Beyond T2 with three-electron density matrices: isocyanosilylene (HSiNC) with C–N at 1.4 Å, (6e, 6o)

The model geometry is planar Cs, with these bond lengths in Å: Si–N 1.77; C–N 1.18; Si–H 1.44. Angles: Si–N–C 180°, H–Si–N 99°. From there C–N is set to 1.4 Å, the pieces moving rigidly. H is the Coulomb Hamiltonian of 6 electrons in the 6 natural orbitals of a ¹A′ CASSCF/cc-pVDZ solution, with 11 inner orbitals (9 a′, 2 a″) kept full. This finite model is defined by its integrals in double precision, and its lower bounds say nothing about the continuum.

Orbitals (Cs labels; main atomic weights):
1 (a′): σ(C–N); N 2p 43%, C 2s 33%
2 (a′): on C; C 2s 51%, C 2p 41%
3 (a′): in-plane π(C–N); N 2p 60%, C 2p 38%
4 (a′): in-plane π*(C–N); C 2p 60%, N 2p 38%
5 (a″): π*(C–N); C 2p 79%, N 2p 12%
6 (a′): σ*(C–N); C 2p 44%, N 2p 23%, N 2s 17%

The determinant Φ with occupations |222000⟩ lies at −381.6956 hartree. E is H's lowest singlet eigenvalue, in millihartree (mEh) from there, and −E will be called the correlation energy. How much of the gap that the two-electron conditions leave do the four three-electron conditions close, and which of them matter?

Energy bounds are rounded outwards (lower ones down, upper ones up). The gaps and percentages that follow come from the printed numbers.

⟨H⟩ is linear in the one- and two-electron density matrices (the moments), so its minimum under conditions that every state obeys is a lower bound, here certified in interval arithmetic. The minimizing moments are called the optimum. With annihilators a, occupations n = a†a and their total N, ⟨B†B⟩ ≥ 0 for any linear combination B of monomials aa (D), a†a† (Q) or a†a (G). For aaa (T1) or a†aa (T2), the three-electron terms cancel in ⟨B†B + BB†⟩ ≥ 0. The moments are spin-invariant, and obey the sum rules ⟨X(N − 6)⟩ = ⟨XS_z⟩ = 0 for X = 1 or a†a.

Full CI (100 ¹A′ functions) gives a state Ψ with the leading weights |222000⟩ 0.920, |220200⟩ 0.036, |202020⟩ 0.016, |121101⟩ 0.0094, |211101⟩ 0.0049, |022002⟩ 0.0031. Ψ proves E ≤ −96.2110 and is numerically exact, so a lower bound's gap to that is its own slack. With two-electron moments alone:
conditions | E ≥ | gap | gap over −E | seconds
DQG | −103.64 | 7.429 | 7.7% | 0.09
DQG+T1 | −98.67 | 2.459 | 2.6% | 0.2
DQG+T1+T2 | −96.480 | 0.269 | 0.28% | 0.8

T1 and T2 each ask only that a sum of two squares be positive. With three-electron moments as further unknowns, each square can be held positive alone: ⟨B†B⟩ ≥ 0 for B of type aaa (D3) and a†a†a† (Q3), which add up to T1, and a†aa (E3) and a†a†a (F3), which add up to T2. The sum rules, now also with X = a†a†aa, tie the 20 electron triples to the 15 pairs. The unknowns grow from 237 to 1,707, and the new conditions are matrices of these sizes, by spatial symmetry.
operators | a′ | a″
D3, Q3, spin 1/2 | 45 | 25
D3, Q3, spin 3/2 | 10 | 10
E3, F3, spin 1/2 | 140 | 76
E3, F3, spin 3/2 | 55 | 35

Each line below adds some of them to DQG+T1+T2. An eigenvalue is the least value of a condition's mean square over B with coefficients of norm 1, and the last column has those below −10⁻⁵ of the conditions left out, at the optimum found. That optimum is uncertified. Its three-electron moments do not enter ⟨H⟩ and need not be unique, so one violated inequality can sometimes be mended at no cost, even where the whole condition cannot.
added | E ≥ | gap over −E | share of the DQG+T1+T2 gap closed | seconds | eigenvalues
D3 and Q3 | −96.479 | 0.28% | 0.4% | 5.7 | E3 −0.0040, F3 −0.0041
E3 | −96.2488 | 0.039% | 86% | 7.2 | Q3 −0.00033, F3 −0.00058
F3 | −96.2368 | 0.027% | 90% | 7.8 | D3 −0.00047, Q3 −0.00001, E3 −0.00068
E3 and F3 | −96.2128 | 0.0019% | 99.3% | 8.5 | –
all four | −96.2127 | 0.0018% | 99.4% | 9.1 | –

With D3 and Q3, the optimum violates F3, for example on orbitals 4 [in-plane π*(C–N)] and 5 [π*(C–N)]. For B = a†₄↑a†₅↑a₅↓, B†B = (1−n₄↑)(1−n₅↑)n₅↓ = n₅↓ − n₄↑n₅↓ − n₅↑n₅↓ + n₄↑n₅↑n₅↓ has the rounded mean 0.0000 in Ψ, but −0.0003 in that optimum. T2 lets this pass, because the optimum's ⟨BB†⟩ is just large enough to make up for it. Imposing this inequality alone gains next to nothing.

With E3, the optimum violates F3, for example on orbitals 1 [σ(C–N)], 3 [in-plane π(C–N)], 4 [in-plane π*(C–N)] and 5 [π*(C–N)]. Take B₁ = a†₄↑a†₄↓a₅↓, B₂ = a†₃↑a†₃↓a₅↓ and B₃ = a†₁↑a†₁↓a₅↓.
rounded mean of | Ψ | optimum
B₁†B₁ = (1−n₄↑)(1−n₄↓)n₅↓ = n₅↓ − n₄↑n₅↓ − n₄↓n₅↓ + n₄↑n₄↓n₅↓ | 0.018713 | 0.018745
B₂†B₂ = (1−n₃↑)(1−n₃↓)n₅↓ | 0.000834 | 0.000841
B₃†B₃ = (1−n₁↑)(1−n₁↓)n₅↓ | 0.000304 | 0.000298
B₁†B₂ = n₅↓a†₃↑a†₃↓a₄↓a₄↑ | −0.003897 | −0.003898
B₁†B₃ = n₅↓a†₁↑a†₁↓a₄↓a₄↑ | −0.000290 | −0.000144
B₂†B₃ = n₅↓a†₁↑a†₁↓a₃↓a₃↑ | 0.000120 | 0.000153
For B = B₁ + 5B₂ − 2B₃, the last column gives ⟨B†B⟩ = 0.018745 + 25×0.000841 + 4×0.000298 − 10×0.003898 + 4×0.000144 − 20×0.000153 = −0.000502, against 0.000569 in Ψ. T2 lets this pass, because the optimum's ⟨BB†⟩ is about 25, which makes up for it. Imposing this 3×3 block alone gains next to nothing.

With F3, the optimum violates E3, for example on orbitals 1 [σ(C–N)], 2 [on C], 5 [π*(C–N)] and 6 [σ*(C–N)]. Take B₁ = a†₆↓a₅↑a₁↑, B₂ = a†₅↓a₆↑a₂↑, B₃ = a†₆↓a₅↑a₂↑ and B₄ = a†₂↓a₆↑a₅↑.
rounded mean of | Ψ | optimum
B₁†B₁ = n₁↑n₅↑(1−n₆↓) = n₁↑n₅↑ − n₁↑n₅↑n₆↓ | 0.018184 | 0.018231
B₂†B₂ = n₂↑(1−n₅↓)n₆↑ | 0.009223 | 0.009218
B₃†B₃ = n₂↑n₅↑(1−n₆↓) | 0.001287 | 0.001281
B₄†B₄ = (1−n₂↓)n₅↑n₆↑ | 0.000231 | 0.000237
B₁†B₂ = a†₁↑a†₅↑a₆↓a†₅↓a₆↑a₂↑ = −a†₁↑a†₅↑a†₅↓a₆↓a₆↑a₂↑ | 0.001487 | 0.001487
B₁†B₃ = n₅↑(1−n₆↓)a†₁↑a₂↑ | 0.004749 | 0.004747
B₁†B₄ = n₅↑a†₁↑a†₂↓a₆↓a₆↑ | −0.000335 | −0.000319
B₂†B₃ = −n₂↑a†₆↑a†₆↓a₅↓a₅↑ | 0.000045 | 0.000056
B₂†B₄ = −n₆↑a†₂↑a†₂↓a₅↓a₅↑ | 0.001395 | 0.001377
B₃†B₄ = n₅↑a†₂↑a†₂↓a₆↓a₆↑ | −0.000140 | −0.000177
For B = 2B₁ + B₂ − 8B₃ − 10B₄, the last column gives ⟨B†B⟩ = 4×0.018231 + 0.009218 + 64×0.001281 + 100×0.000237 + 4×0.001487 − 32×0.004747 + 40×0.000319 − 16×0.000056 − 20×0.001377 − 160×0.000177 = −0.002126, against 0.003787 in Ψ. T2 lets this pass, because the optimum's ⟨BB†⟩ is about 90, which makes up for it. Imposing this 4×4 block alone gains next to nothing.

The optima can be compared with Ψ. In this selection, n with no arrow counts both spins, and S is an orbital's spin.
rounded mean of | Ψ | all four | DQG+T1+T2 | DQG
n₁ | 1.978 | 1.978 | 1.978 | 1.974
n₂ | 1.950 | 1.950 | 1.949 | 1.941
n₃ | 1.909 | 1.909 | 1.909 | 1.895
n₄ | 0.096 | 0.096 | 0.096 | 0.109
n₅ | 0.040 | 0.040 | 0.040 | 0.051
n₆ | 0.028 | 0.028 | 0.028 | 0.030
a†₄↑a†₄↓a₃↓a₃↑ | −0.188 | −0.188 | −0.188 | −0.197
a†₅↑a†₅↓a₂↓a₂↑ | −0.130 | −0.130 | −0.131 | −0.138
a†₆↑a†₆↓a₁↓a₁↑ | −0.058 | −0.058 | −0.059 | −0.071
S₃·S₄ | −0.009 | −0.009 | −0.009 | −0.006
S₁·S₆ | −0.005 | −0.005 | −0.005 | −0.004

So −96.2127 ≤ E ≤ −96.2110. The three-electron conditions divide the gap by about 0.269/0.0017 = 158, for 11 times the run time.